Bose–Hubbard model on the Kekulé honeycomb lattice at fixed chemical potential: moment bootstrap

Each site of the infinite Kekulé honeycomb lattice (disjoint hexagons, joined by link bonds) holds any number of bosons, n = b†b. A site has 2 hexagon bonds and 1 link bond.
H = −Σ_hexagon (b_i†b_j + h.c.) − ¼ Σ_link (b_i†b_j + h.c.) + 3 Σ n_i(n_i − 1) − 2 Σ n_i.
Bound e, the lowest energy per site over all particle numbers.

Bounds and proved ranges are rounded outwards (lower ends down, upper ends up). Gaps come from the rounded bounds.

For a first lower bound, dropping (b_i − b_j)†(b_i − b_j) ≥ 0 from every bond leaves 3n(n − 1) − (17/4)n on each site. For n = 0, 1, 2, … this convex function starts 0, −17/4, −5/2, 21/4, so e ≥ −17/4.

Trial states give the upper bounds −2.574 from a mean-field product with ⟨n⟩ = 1.04 and |⟨b⟩| = 0.85; −2.662 from a product of clusters of 4 sites.

The bootstrap works with the moments of a large periodic lattice's ground state, which stays a ground state when averaged over the space group, complex conjugation and the global phase. Let 1 be a neighbour of site 0 across a hexagon bond and 2 be a neighbour across a link bond, and average over the choices. Then
e = −2⟨n⟩ + 3⟨b†²b²⟩ − 2⟨b₀†b₁⟩ − ¼⟨b₀†b₂⟩.
Minimizing this under constraints that the ground state obeys gives a lower bound. For any operators O, the matrix ⟨O†O′⟩ is positive (positivity), and ⟨[H, O]⟩ = 0 (stationarity). As no O can lower the energy, the matrix G(O, O′) = ½⟨O†[H, O′] + O′†[H, O]⟩ is positive too (stability). For example,
G(b, b) = 2⟨n⟩ − 6⟨b†²b²⟩ + 2⟨b₀†b₁⟩ + ¼⟨b₀†b₂⟩
G(b†, b†) = −2 + 10⟨n⟩ + 6⟨b†²b²⟩ − 2⟨b₀†b₁⟩ − ¼⟨b₀†b₂⟩
G(n, n) = 2⟨b₀†b₁⟩ + ¼⟨b₀†b₂⟩
G(b², b²) = −2⟨b†²b²⟩ − 12⟨b†³b³⟩ + 4⟨b₀†²b₀b₁⟩ + ½⟨b₀†²b₀b₂⟩
G(b†b², b†b²) = −4⟨b†²b²⟩ − 16⟨b†³b³⟩ − 6⟨b†⁴b⁴⟩ + 4⟨b₀†²b₀b₁⟩ + ½⟨b₀†²b₀b₂⟩ + 2⟨b₀†³b₀²b₁⟩ + ¼⟨b₀†³b₀²b₂⟩
G(b†², b†²) = 4 + 80⟨n⟩ + 74⟨b†²b²⟩ + 12⟨b†³b³⟩ − 8⟨b₀†b₁⟩ − ⟨b₀†b₂⟩ − 4⟨b₀†²b₀b₁⟩ − ½⟨b₀†²b₀b₂⟩
G(b, b†b²) = −4⟨b†²b²⟩ − 6⟨b†³b³⟩ + 2⟨b₀†²b₀b₁⟩ + ¼⟨b₀†²b₀b₂⟩

The first rung is positivity for the operators 1, b₀², b₀³, and b, b† and n on site 0 and its 3 neighbours. Later rungs add stationarity and stability, which grow with the moments in use, and these groups of operators with their adjoints (not counting any that the first rung has):
hops (6 operators): b_i†b_j, n_j on bonds at site 0
far (30 operators): b within three steps
two-step (18 operators): b_i†b_k for two-step paths that contain site 0
cubics (32 operators): b_i, n_i b_i, n_i b_j, b_i†b_j² on the hops' bonds
pairs (13 operators): b_i², b_i b_j there
quartics (19 operators): b_i†²b_i², b_i†²b_i b_j, n_i n_j there
integers: ⟨O†(n₀ − m)(n₀ − m − 1)O′⟩ is positive, for m = 0…3 and O of degree 2 or less
Each dual certificate is checked in interval arithmetic. Its residual is controlled by a priori bounds ⟨b†ᵏbᵏ⟩ ≤ 1.8, 1.3, 0.71, 0.56, … for k = 1, 2, …, which follow from G(bᵏ, bᵏ) ≥ 0.

Each row keeps the earlier constraints. Where there was a choice, the first column shows the gap that each candidate would leave, and the best was taken. Gaps to −2.662 are relative to the size of the best trial state's hopping energy, which is 1.64.
gap if added | added | moments | largest matrix | e ≥ | gap | seconds (other candidates excluded)
– | first rung | 11 | 5 | −4.381 | 105% | 0.02
– | stationarity and stability | 20 | 5 | −4.381 | 105% | 0.02
hops 26%, far 105%, two-step 68%, cubics 29%, pairs 105%, quartics 85%, integers 97% | hops | 79 | 11 | −3.091 | 26% | 0.03
far 26%, two-step 22%, cubics 19%, pairs 21%, quartics 17%, integers 26% | quartics | 178 | 30 | −2.947 | 17% | 0.1
far 17%, two-step 14%, cubics 16%, pairs 17%, integers 17% | two-step | 268 | 48 | −2.889 | 14% | 0.1
far 14%, cubics 13%, pairs 13%, integers 14% | cubics | 470 | 48 | −2.867 | 13% | 0.4
far 10%, pairs 13%, integers 12% | far | 866 | 48 | −2.826 | 10% | 1
pairs 10%, integers 9.9% | integers | 874 | 48 | −2.825 | 9.9% | 2
– | pairs | 874 | 48 | −2.824 | 9.9% | 2
The last rung has 128 stationarity equations. Its gap is 18% without stability, 13% without cubics, 13% without hops, 13% without quartics, 12% without far, 12% without two-step, 10% without stationarity, 10% without integers and still 9.9% without pairs.

Some optimal moments of the first and last rungs follow. They are uncertified, and quantities at an optimum use their unrounded values. Extremizing a moment on the last rung, with the energy held below the best trial state's, proves a range for it. A dash marks a first-rung moment that isn't in e.
moment | first rung | last rung | proved range
⟨n⟩ | 1.21 | 1.06 | 0.90 to 1.18
⟨b†²b²⟩ | 0.25 | 0.34 | 0.13 to 0.51
⟨b₀†b₁⟩ | 1.21 | 0.78 | 0.52 to 0.90
⟨b₀†b₂⟩ | 1.21 | 0.63 | −0.20 to 0.85
⟨n₀n₁⟩ | – | 1.03 | 0.72 to 1.29
⟨b†³b³⟩ | – | 0.030 | 0.001 to 0.055
At the last optimum, G(b, b†b²)² ≤ G(b, b) G(b†b², b†b²) reads 0.391² ≤ 1.82 × 0.601. The bounds leave open whether the density is exactly 1. Maximizing e under the same constraints, with no trial state, gives e ≤ −1.911. In all, −2.824 ≤ e ≤ −2.662. Fitted to the last rung's moments, the operator A ≈ b₀ + 1.69n₀b₀ − 0.74 Σ_hexagon b_j − 0.17 Σ_link b_j + 0.053n₀ Σ_hexagon b_j + 0.012n₀ Σ_link b_j − 0.4 Σ_hexagon n_j b_j − 0.012 Σ_link n_j b_j has ⟨A†A⟩ = 0.010 before rounding, against 1.1 for its first term alone, so its square is a nearly tight constraint.

With stationarity, stability, hops, quartics and two-step added, at other chemical potentials:
coefficient of Σ n | e ≥ | trial state's e | ⟨n⟩
1 | −0.42 | −0.31 | 0.27 to 0.70
−1/2 | −1.50 | −1.26 | 0.55 to 1.02
−7/2 | −4.65 | −4.40 | 1.01 to 1.52
−5 | −6.83 | −6.53 | 1.27 to 1.79